OHe⁹⁺ at a bond length of 0.3: from a local energy fitted at a few configurations to a proof

An electron moves around two fixed nuclei on the z axis: A, of charge 8, at z = −0.15, and B, of charge 2, at z = 0.15. Its distances are a from A and b from B. E is the ground-state energy. In atomic units, without the constant Coulomb energy between A and B,
  H = −∇²/2 + V, with V = −8/a − 2/b.
A large variational calculation gives E ≈ −38.6912 (computed), and the continuum starts at 0. The task is to prove a lower bound without a basis set.

The configurations are |a − b| ≤ 0.3 ≤ a + b. Let c = (a² + b² − 0.09)/(2ab), the cosine of the angle between the directions to A and B. The lowest state is unique and has no nodes, so it is a function of a and b. With Δ = ∇²,
  |∇a|² = 1, |∇b|² = 1, ∇a·∇b = c, Δa = 2/a, Δb = 2/b.

The local energy of φ = exp(−S) is
  W = Hφ/φ = V + ΔS/2 − |∇S|²/2.
For any state ψ of this form, integration by parts gives ⟨ψ|H − W|ψ⟩ = ∫|∇ψ − ψ∇φ/φ|²/2 ≥ 0, so E ≥ inf W (Barta's inequality). Here S must be finite inside the region. It may have cusps, but no kink across a surface, which would add a delta function to W. It is easy to choose the coefficients that maximize the lowest W on a sample of configurations, but that proves nothing, since the optimum tends to push W down wherever it is not sampled. So minimize W numerically to find a counterexample, a simple configuration where W is lower, add it to the sample, and optimize again. The coefficients are rounded one at a time, optimizing the rest again. Rounding can lower W a little. The final bound is a round number just below inf W, and its gap to E comes from the printed numbers. Where W can diverge, the constraint is that its leading coefficient is not negative. Limits are for ε → 0⁺.

Take S = αa + βb + γ ln(0.8 + a − b) + δ(a − b)⁵ + η ln(a + b), for which
  ∂S/∂a = α + 5δ(a − b)⁴ + γ/(0.8 + a − b) + η/(a + b),
  ∂S/∂b = β − 5δ(a − b)⁴ − γ/(0.8 + a − b) + η/(a + b),
  ΔS = 2α/a + 10δ(a − b)⁴/a + 2β/b − 10δ(a − b)⁴/b + 40δ(a − b)³ − 40δc(a − b)³ + 2γ/(a(0.8 + a − b)) − 2γ/(b(0.8 + a − b)) − 2γ/(0.8 + a − b)² + 2γc/(0.8 + a − b)² + 2η/(a(a + b)) + 2η/(b(a + b)) − 2η/(a + b)² − 2ηc/(a + b)².
The last three terms of S were picked by scanning about 30 simple ones, with constants sized from the variational wave function. That scan already optimized S over all configurations, and proved E ≥ −39.52 with
  S = 5.7a + 3.02b + 1.46 ln(0.8 + a − b) − 12(a − b)⁵ − 0.04 ln(a + b).
Here the coefficients are found again from a sample, and the known optimum's gap to E sets how finely to round, and when to stop.

Begin with a sample of typical configurations, drawn at random from the variational wave function and moved to the nearest points of a coarse grid:
  a = 0.2, b = 0.3 (on the side of A): W ≈ −46.667 + 5α + 3.3333β + 1.0204γ − 0.0125δ + 11.333η − (0.70711α + 0.2357β + 0.67344γ + 0.0002357δ + 1.8856η)² − (0.66667β − 0.95238γ − 0.00033333δ + 1.3333η)²
  a = 0.045, b = 0.295 (on the side of A): W ≈ −184.56 + 22.222α + 3.3898β + 30.817γ + 0.044138δ + 66.989η − (0.70711α − 0.025301β + 1.3317γ + 0.014305δ + 2.0053η)² − (0.70665β − 1.2848γ − 0.013802δ + 2.0784η)²
  a = 0.1, b = 0.3 (on the side of A): W ≈ −86.667 + 10α + 3.3333β + 8.7963γ − 0.08δ + 26.042η − (0.70711α + 0.11785β + 0.98209γ + 0.004714δ + 2.0624η)² − (0.69722β − 1.162γ − 0.0055777δ + 1.743η)²
  a = 0.3, b = 0.2 (on the side of B): W ≈ −36.667 + 3.3333α + 5β − 2.6749γ + 0.0125δ + 11.333η − (0.70711α + 0.2357β + 0.52378γ + 0.0002357δ + 1.8856η)² − (0.66667β − 0.74074γ − 0.00033333δ + 1.3333η)²
  a = 0.21, b = 0.49 (on the side of A): W ≈ −42.177 + 4.7619α + 2.0408β + 5.0244γ + 0.05888δ + 5.7516η − (0.70711α + 0.66725β + 0.076647γ + 0.0012249δ + 1.9634η)² − (0.23404β − 0.45009γ − 0.0071928δ + 0.33435η)²
  a = 0.125, b = 0.375 (on the side of A): W ≈ −69.3 + 8α + 2.67β + 8.73γ + 0.0125δ + 14.5η − (0.707α + 0.5β + 0.377γ + 0.00405δ + 2.41η)² − (0.5β − 0.91γ − 0.00977δ + η)²

Round 1. The best coefficients for the sample are about η = −2.2, δ = −230, γ = 4.7, β = 8.883 and α = 6.35, and the lowest W in it is then −35.33. That is above the computed E, so W must be lower somewhere else.
A counterexample is a = ε, b = 0.3 + ε (at A), where
  εW → α + 2γ + 0.0405δ + 10η/3 − 8.
With these coefficients that is −8.9, so W → −∞. Add it to the sample.

Round 2. The best coefficients for the sample are about η = −0.89, δ = −8, γ = 1.68, β = 4.05 and α = 7.934, and the lowest W in it is then −37.97. That is above the computed E, so W must be lower somewhere else.
A counterexample is a = 0.3 + ε, b = ε (at B), where
  εW → β − 10γ/11 − 0.0405δ + 10η/3 − 2.
With these coefficients that is −2.1, so W → −∞. Add it to the sample.

Round 3. The best coefficients for the sample are about η = −0.79, δ = −22, γ = 3.29, β = 6.734 and α = 4.952, and the lowest W in it is then −38.64. That is above the computed E, so W must be lower somewhere else.
A counterexample is a = 1/ε + 0.3, b = 1/ε (far away, on the axis, on the side of B), where
  W → −α²/2 − αβ − β²/2.
With these coefficients that is −68.3. Add it to the sample.

Round 4. The best coefficients for the sample are about η = −0.075, δ = −12.6, γ = 1.52, β = 3.123 and α = 5.724, and the lowest W in it is then −39.14.
A counterexample is a = 0.2975, b = 0.0025 (between A and B, on the side of B), where
  W ≈ −826.89 + 3.3613α + 400β − 363.9γ − 13.993δ + 1344.5η − (0.70711α − 0.70711β + 1.2915γ + 0.053552δ)².
With these coefficients that is −45.89. Add it to the sample.

Round 5. The best coefficients for the sample are about η = −0.075, δ = −12.8, γ = 1.533, β = 3.145 and α = 5.703, and the lowest W in it is then −39.14.
A counterexample is a = 0.29, b = 0.01 (between A and B, on the side of B), where
  W ≈ −227.586 + 3.44828α + 100β − 91.1144γ − 2.08922δ + 344.828η − (0.707107α − 0.707107β + 1.30946γ + 0.0434627δ)².
With these coefficients that is −42.85. Add it to the sample.

Round 6. The best coefficients for the sample are about η = −0.074, δ = −13, γ = 1.56, β = 3.198 and α = 5.654, and the lowest W in it is then −39.18.
A counterexample is a = 0.07, b = 0.23 (between A and B, on the side of A), where
  W ≈ −122.98 + 14.286α + 4.3478β + 10.645γ − 0.13128δ + 62.112η − (0.70711α − 0.70711β + 2.2097γ + 0.0046341δ)².
With these coefficients that is −40.84. Add it to the sample.

Round 7. The best coefficients for the sample are about η = −0.032, δ = −12.6, γ = 1.45, β = 2.965 and α = 5.72, and the lowest W in it is then −39.22.
A counterexample is a = 0.37, b = 0.1 (on the side of B), where
  W ≈ −41.62 + 2.703α + 10β − 7.022γ − 0.1029δ + 19.02η − (0.7071α + 0.5437β + 0.1527γ + 0.004342δ + 2.661η)² − (0.4521β − 0.4225γ − 0.01201δ + 0.9619η)².
With these coefficients that is −39.65. Add it to the sample.

Round 8. The best coefficients for the sample are about η = −0.031, δ = −13.2, γ = 1.51, β = 3.07 and α = 5.62, and the lowest W in it is then −39.27.
A counterexample is a = 0.1, b = 0.4 (on the axis, on the side of A), where
  W ≈ −85 + 10α + 2.5β + 15γ + 0.3038δ + 17η − (0.7071α + 0.7071β + 2.828η)².
With these coefficients that is −39.70. Add it to the sample.

Round 9. The best coefficients for the sample are about η = −0.034, δ = −12.3, γ = 1.52, β = 3.095 and α = 5.63, and the lowest W in it is then −39.36.
A counterexample is a = 0.18, b = 0.34 (on the side of A), where
  W ≈ −50.33 + 5.556α + 2.941β + 2.8γ − 0.03453δ + 10.89η − (0.7071α + 0.3351β + 0.5813γ + 0.001219δ + 2.004η)² − (0.6227β − 0.9729γ − 0.00204δ + 1.197η)².
With these coefficients that is −39.68. Add it to the sample.

Round 10. The best coefficients for the sample are about η = −0.041, δ = −11, γ = 1.44, β = 3.018 and α = 5.703, and the lowest W in it is then −39.48.
No configuration is much lower now. With S = 5.703a + 3.018b + 1.44 ln(0.8 + a − b) − 11(a − b)⁵ − 0.041 ln(a + b), the inequality W ≥ −39.56, with its denominators cleared, was verified rigorously for all configurations by Bernstein subdivision. That proves E ≥ −39.56, which leaves a gap of 0.87 to the computed E. This bound is worse than the −39.52 that the scan had already proved. Without rounding, the lowest W in the sample could reach −39.46 (computed). So no coefficients can give more than about that, and the rest of the gap needs more terms.